Traces of powers of H for an Ising–XXZ model on a triangle

Each site has a spin ½ with Pauli matrices X, Y, Z, and a string is a product of these. From symmetries and four moments of the spectrum, bound the lowest eigenvalue E₀ of
  (a) H = −Z₁Z₂ − 2Z₁Z₃ − 2Z₂Z₃ + X₁X₃ + Y₁Y₃
  (b) H = Z₁Z₂ + Z₁Z₃ + Z₂Z₃ + 3X₁X₃ + 3Y₁Y₃

Bounds are rounded outwards (lower ones down, upper ones up). Percentages come from the rounded numbers as printed.

(a) Let τ be the trace divided by 8, which picks out the constant term. Then τ(H) = 0 and τ(H²) = 1 + 4 + 4 + 1 + 1 = 11. The commuting pairs give
  2(−Z₁Z₂)(−2Z₁Z₃) = 4Z₂Z₃
  2(−Z₁Z₂)(−2Z₂Z₃) = 4Z₁Z₃
  2(−2Z₁Z₃)(−2Z₂Z₃) = 8Z₁Z₂
  2(−2Z₁Z₃)(X₁X₃) = 4Y₁Y₃
  2(−2Z₁Z₃)(Y₁Y₃) = 4X₁X₃
  2(X₁X₃)(Y₁Y₃) = −2Z₁Z₃
so H² = 11 + 4Z₂Z₃ + 2Z₁Z₃ + 8Z₁Z₂ + 4Y₁Y₃ + 4X₁X₃. Pairing equal strings, τ(H³) = −8 − 2·2 − 2·4 + 4 + 4 = −12 and τ(H⁴) = 11² + 4² + 2² + 8² + 4² + 4² = 237.

By Samuelson's inequality, a value taken by a fraction w of a list is within √(variance·(1/w − 1)) of its mean. With w = 1/8, E₀ ≥ −√(11·7) = −√77 ≥ −8.7750. But Z₂ and X₁X₂X₃ commute with H and anticommute with each other, so every level is at least double. Then w = 1/4 and E₀ ≥ −√33 ≥ −5.7446.

The same inequality holds for the spectrum of (H − 2)². For (H − a)², the mean is τ(H²) + a² and the variance is τ(H⁴) − τ(H²)² − 4aτ(H³) + 4a²τ(H²). Here the mean is 11 + 4 = 15 and the variance is 237 − 121 + 96 + 176 = 388. So (E₀ − 2)² ≤ 15 + √(388·3) = 15 + 2√291, and E₀ ≥ −5.0084.

The best mixed state proportional to (H − b)² has as its energy the lower root of τ(H²)x² − τ(H³)x − τ(H²)². From 11x² + 12x − 121 = 0, E₀ ≤ −3.9066. To do better, take the state (unnormalized, with Z = 1 on ↑):
  |↑↑↑⟩ on sites 1, 2 and 3, with ⟨X₁X₃⟩ = ⟨Y₁Y₃⟩ = 0, ⟨Z₁Z₂⟩ = ⟨Z₁Z₃⟩ = ⟨Z₂Z₃⟩ = 1
This gives ⟨H⟩ = −1 − 2 − 2 = −5.

Hence −5.0084 ≤ E₀ ≤ −5, a gap of 0.17% of the trial energy's depth below the spectrum's mean (at 0). Numerically (uncertified) E₀ ≈ −5.00000, so the lower bound has all of the slack.

(b) Here τ(H²) = 1 + 1 + 1 + 9 + 9 = 21. The commuting pairs give
  2(Z₁Z₂)(Z₁Z₃) = 2Z₂Z₃
  2(Z₁Z₂)(Z₂Z₃) = 2Z₁Z₃
  2(Z₁Z₃)(Z₂Z₃) = 2Z₁Z₂
  2(Z₁Z₃)(3X₁X₃) = −6Y₁Y₃
  2(Z₁Z₃)(3Y₁Y₃) = −6X₁X₃
  2(3X₁X₃)(3Y₁Y₃) = −18Z₁Z₃
so H² = 21 + 2Z₂Z₃ − 16Z₁Z₃ + 2Z₁Z₂ − 6Y₁Y₃ − 6X₁X₃. Pairing equal strings, τ(H³) = 2 − 16 + 2 + 3·(−6) + 3·(−6) = −48 and τ(H⁴) = 21² + 2² + 16² + 2² + 6² + 6² = 777.

With w = 1/8, E₀ ≥ −√(21·7) = −7√3 ≥ −12.1244. Again every level is at least double. Then w = 1/4 and E₀ ≥ −3√7 ≥ −7.9373.

The same inequality holds for the spectrum of (H − 2)². Here the mean is 21 + 4 = 25 and the variance is 777 − 441 + 384 + 336 = 1056. So (E₀ − 2)² ≤ 25 + √(1056·3) = 25 + 12√22, and E₀ ≥ −7.0159.

From 21x² + 48x − 441 = 0, E₀ ≤ −5.8657. To do better, take the state:
  |↑↓↓⟩ − |↓↓↑⟩ on sites 1, 2 and 3, with ⟨X₁X₃⟩ = ⟨Y₁Y₃⟩ = ⟨Z₁Z₃⟩ = −1, ⟨Z₁Z₂⟩ = ⟨Z₂Z₃⟩ = 0
This gives ⟨H⟩ = −1 + 3·(−1) + 3·(−1) = −7.

Hence −7.0159 ≤ E₀ ≤ −7, a gap of 0.23% of the trial energy's depth below the spectrum's mean (at 0). Numerically E₀ ≈ −7.0000, so the lower bound has all of the slack.